Exactly solvable pieces for the spin-2 Heisenberg model on a partly diamond-decorated Cairo pentagonal lattice, J = (1, 2/3, 1)

Spins 2 sit on the infinite Cairo pentagonal lattice with each bond of one kind replaced by a bonded pair of sites, each joined to both its ends. Its 2D cell has ten sites (A1, A2, B1 to B4, C1 to C4), and B3(0,−1) is B3 shifted by (0,−1) cells. Each cell's 18 bonds form three symmetry classes:
class 1, J₁ = 1: A1–B1, A1–B2, A1–B3(0,−1), A1–B4(−1,0), A2–B1, A2–B2(1,0), A2–B3, A2–B4(0,1) (original bonds, making a connected net)
class 2, J₂ = 2/3: B1–C1, B1–C2, B2–C3, B2–C4, B3–C3, B3–C4, B4–C1, B4–C2 (making squares)
class 3, J₃ = 1: C1–C2, C3–C4 (making dimers)
H = Σ J Sᵢ·Sⱼ counts each bond once, with ħ = 1. Bound the ground-state energy per site, e.

Decimal bounds are rounded outwards (lower ones down, upper ones up). Gaps and percentages come from the printed numbers.

Let cₖ be the mean of ⟨S·S⟩ over class k. The classes have 4/5, 4/5 and 1/5 bonds per site, so e = (4/5)c₁ + (8/15)c₂ + (1/5)c₃. An operator inequality on a small piece, averaged over its symmetry copies, constrains c₁, c₂ and c₃ in any state. Minimizing e under such constraints gives a lower bound. A piece's sites are numbered as listed, and a sum of spins shares its letter with its quantum number.

Single bonds allow −6 ≤ c₁, c₂, c₃ ≤ 4, so e ≥ −46/5, with the optimum c = (−6, −6, −6).

Stars.
(a) On the three-arm star {C1, B1, B4, C2}, K = S₂+S₃+S₄ and T = S₁+K give S₁·K = (1/2)T(T+1) − (1/2)K(K+1) − 3, with minimum −14 at (K, T) = (6, 4) (next −12 at (5, 3), then −10 at (4, 2)). Its bonds 1–2, 1–3 (class 2) and 1–4 (class 3) give 2c₂ + c₃ ≥ −14, which the last optimum's −18 violates.
(b) On the four-arm star {A1, B1, B2, B3(0,−1), B4(−1,0)}, K = S₂+S₃+S₄+S₅ and T = S₁+K give S₁·K = (1/2)T(T+1) − (1/2)K(K+1) − 3, with minimum −18 at (K, T) = (8, 6) (next −16 at (7, 5), then −14 at (6, 4)). Its four bonds of class 1 give 4c₁ ≥ −18, which the last optimum's −24 violates.
(c) The four-arm star {B1, A1, A2, C1, C2} has the levels of (b). Its bonds 1–2, 1–3 (class 1) and 1–4, 1–5 (class 2) give 2c₁ + 2c₂ ≥ −18, which the last optimum's −24 violates.
By (a), (b) and (c), e = (1/5)(2c₂ + c₃) + (1/6)(4c₁) + (1/15)(2c₁ + 2c₂) ≥ −14/5 − 3 − 6/5 = −7, now at c = (−9/2, −9/2, −5).

Simplices.
(d) On the triangle {B4, C1, C2}, T = S₁+S₂+S₃ gives S₁·S₂ + S₁·S₃ + S₂·S₃ = (1/2)T(T+1) − 9, with minimum −9 at T = 0 (next −8 at 1, then −6 at 2). Its bonds 1–2, 1–3 (class 2) and 2–3 (class 3) give 2c₂ + c₃ ≥ −9, which the last optimum's −14 violates.
By (b), (c) and (d), e = (1/6)(4c₁) + (1/15)(2c₁ + 2c₂) + (1/5)(2c₂ + c₃) ≥ −3 − 6/5 − 9/5 = −6, now at c = (−9/2, −9/2, 0).

Complete multipartite pieces gain nothing, as c = (−9/2, −9/2, 0) still satisfies the one inequality kept for these pieces: 4c₂ ≥ −20, from equal weights on the square {B1, B4, C1, C2} (opposite corners first).

Pieces with weighted inner bonds.
(e) On the braced square {B1, B4, C1, C2}, K = S₁+S₂, L = S₃+S₄ and T = K+L give 3K·L + 5S₃·S₄ = (3/2)T(T+1) + L(L+1) − (3/2)K(K+1) − 30, with minimum −45 at (K, L, T) = (4, 2, 2) and (4, 3, 1) (next −40 at (4, 1, 3) and (4, 4, 0)). Its bonds 1–3, 1–4, 2–3, 2–4 (class 2) and 3–4 (class 3), counted with their weights, give 12c₂ + 5c₃ ≥ −45, which the last optimum's −54 violates.
(f) On the 5-site piece {B1, A1, A2, C1, C2}, K = S₄+S₅, L = S₂+S₃+K and T = S₁+L give 3S₁·L + 2S₄·S₅ = (3/2)T(T+1) − (3/2)L(L+1) + K(K+1) − 21, with minimum −48 at (K, L, T) = (2, 6, 4) and (3, 7, 5) (next −46 at (1, 5, 3) and (4, 8, 6)). Its bonds 1–2, 1–3 (class 1), 1–4, 1–5 (class 2) and 4–5 (class 3), counted with their weights, give 6c₁ + 6c₂ + 2c₃ ≥ −48, which the last optimum's −54 violates.
By (b), (e) and (f), e = (2/15)(4c₁) + (1/45)(12c₂ + 5c₃) + (2/45)(6c₁ + 6c₂ + 2c₃) ≥ −12/5 − 1 − 32/15 = −83/15, now at c = (−9/2, −5/2, −3).

Trial states give upper bounds.
Point the spins in a plane, with A1 at 0°, A2 at 0°, B1 at 180°, B2 at 180°, B3 at 180°, B4 at 180°, C1 at 45°, C2 at 315°, C3 at 45°, C4 at 315° in every cell. Then c₁ = 4cos 180°, c₂ = 4cos 135° and c₃ = 4cos 90°, so e ≤ −4.7084.
Put B1, B2, B3 and B4 down and A1, A2, C1, C2, C3 and C4 up in every cell. Then 8 of 8, 8 of 8 and 0 of 2 bonds are antiparallel, so c = (−4, −4, 4) and e ≤ −68/15 < −4.5333.
On each antiparallel bond, with i up and j down, now apply exp(−2iθ SˣᵢSʸⱼ), and write s = sin θ, u = cos θ. These gates commute, and a partner of spin S shortens a site's mean spin by u^(2S). Summing 2S over a site's partners gives m = 16 (A1, A2, B1, B2, B3, B4) and 8 (C1, C2, C3, C4). With g = uᵐ⁻¹, a gated bond's ⟨S·S⟩ is multiplied by gᵢgⱼ + s(gᵢ + gⱼ), and any other's by u^(2S) for each partner that its ends don't share:
  c₁ = −4u³⁰ − 8su¹⁵
  c₂ = −4u²² − 4su⁷ − 4su¹⁵
  c₃ = 4
At s = 0.07, c ≈ (−4.2556, −4.3347, 4) and e ≤ −4.9163.

Each row keeps the pieces above it, except in the last column. Gaps run from the exact fractions above to the −4.9163 of the gated state, relative to its magnitude.
pieces added | inequalities kept for these pieces (the strongest for each left side) | e ≥ | gap | e ≥ from these and single bonds
single bonds | 6 | −9.2000 | 87% | −9.2000
stars | 7 | −7.0000 | 42% | −7.0000
simplices | 1 | −6.0000 | 22% | −7.4000
complete multipartite pieces | 1 | −6.0000 | 22% | −8.6667
pieces with weighted inner bonds | 43 | −5.5334 | 13% | −5.9334
The last column also rests on:
  2c₁ + 2c₂ + c₃ ≥ −17, from weights 1 (1–2, 1–3, 1–4, 1–5, 4–5) on the 5-site piece {B1, A1, A2, C1, C2}
  for simplices, e = (4/5)c₁ + (2/15)c₂ + (1/5)(2c₂ + c₃) ≥ −24/5 − 4/5 − 9/5 = −37/5
  for complete multipartite pieces, e = (4/5)c₁ + (1/5)c₃ + (2/15)(4c₂) ≥ −24/5 − 6/5 − 8/3 = −26/3
  for pieces with weighted inner bonds, e = (4/15)c₁ + (1/15)(2c₁ + 2c₂ + c₃) + (1/15)(6c₁ + 6c₂ + 2c₃) ≥ −8/5 − 17/15 − 16/5 = −89/15
Of the inequalities kept in all rows together, 44 aren't printed above, as no bound in the table needs them.

So −5.5334 ≤ e ≤ −4.9163. The gated state leaves slack 0.9776 in (b), 12.9836 in (e) and 4.4582 in (f). Multiplied by 2/15, 1/45 and 2/45, that is 21%, 47% and 32% of the gap of 0.6171. With e ≤ −4.9163, single bonds and the lettered inequalities force −4.500 ≤ c₁ ≤ −3.534; −5.417 ≤ c₂ ≤ −0.218.

Varying J₂ alone also uses:
  4c₂ + c₃ ≥ −16, from weights 2 (1–2, 1–3) and 1 (2–3) on the triangle {B1, C1, C2}
  4c₂ + 5c₃ ≥ −30, from weights 5 (3–4) and 1 (1–3, 1–4, 2–3, 2–4) on the braced square {B1, B4, C1, C2}
  8c₂ + 5c₃ ≥ −35, from weights 5 (3–4) and 2 (1–3, 1–4, 2–3, 2–4) on the braced square {B1, B4, C1, C2}
  4c₁ + 4c₂ + c₃ ≥ −32, from weights 2 (1–2, 1–3, 1–4, 1–5) and 1 (4–5) on the 5-site piece {B1, A1, A2, C1, C2}
The bound is then a broken line:
J₂ | optimal c | e ≥
0 to 1/5 | (−9/2, 0, −6) | −24/5
1/5 to 2/5 | (−9/2, −5/4, −5) | −23/5 − J₂
2/5 to 3/4 | (−9/2, −5/2, −3) | −21/5 − 2J₂
3/4 to 1 | (−9/2, −7/2, 0) | −18/5 − (14/5)J₂
1 to 2 | (−4, −5, 4) | −12/5 − 4J₂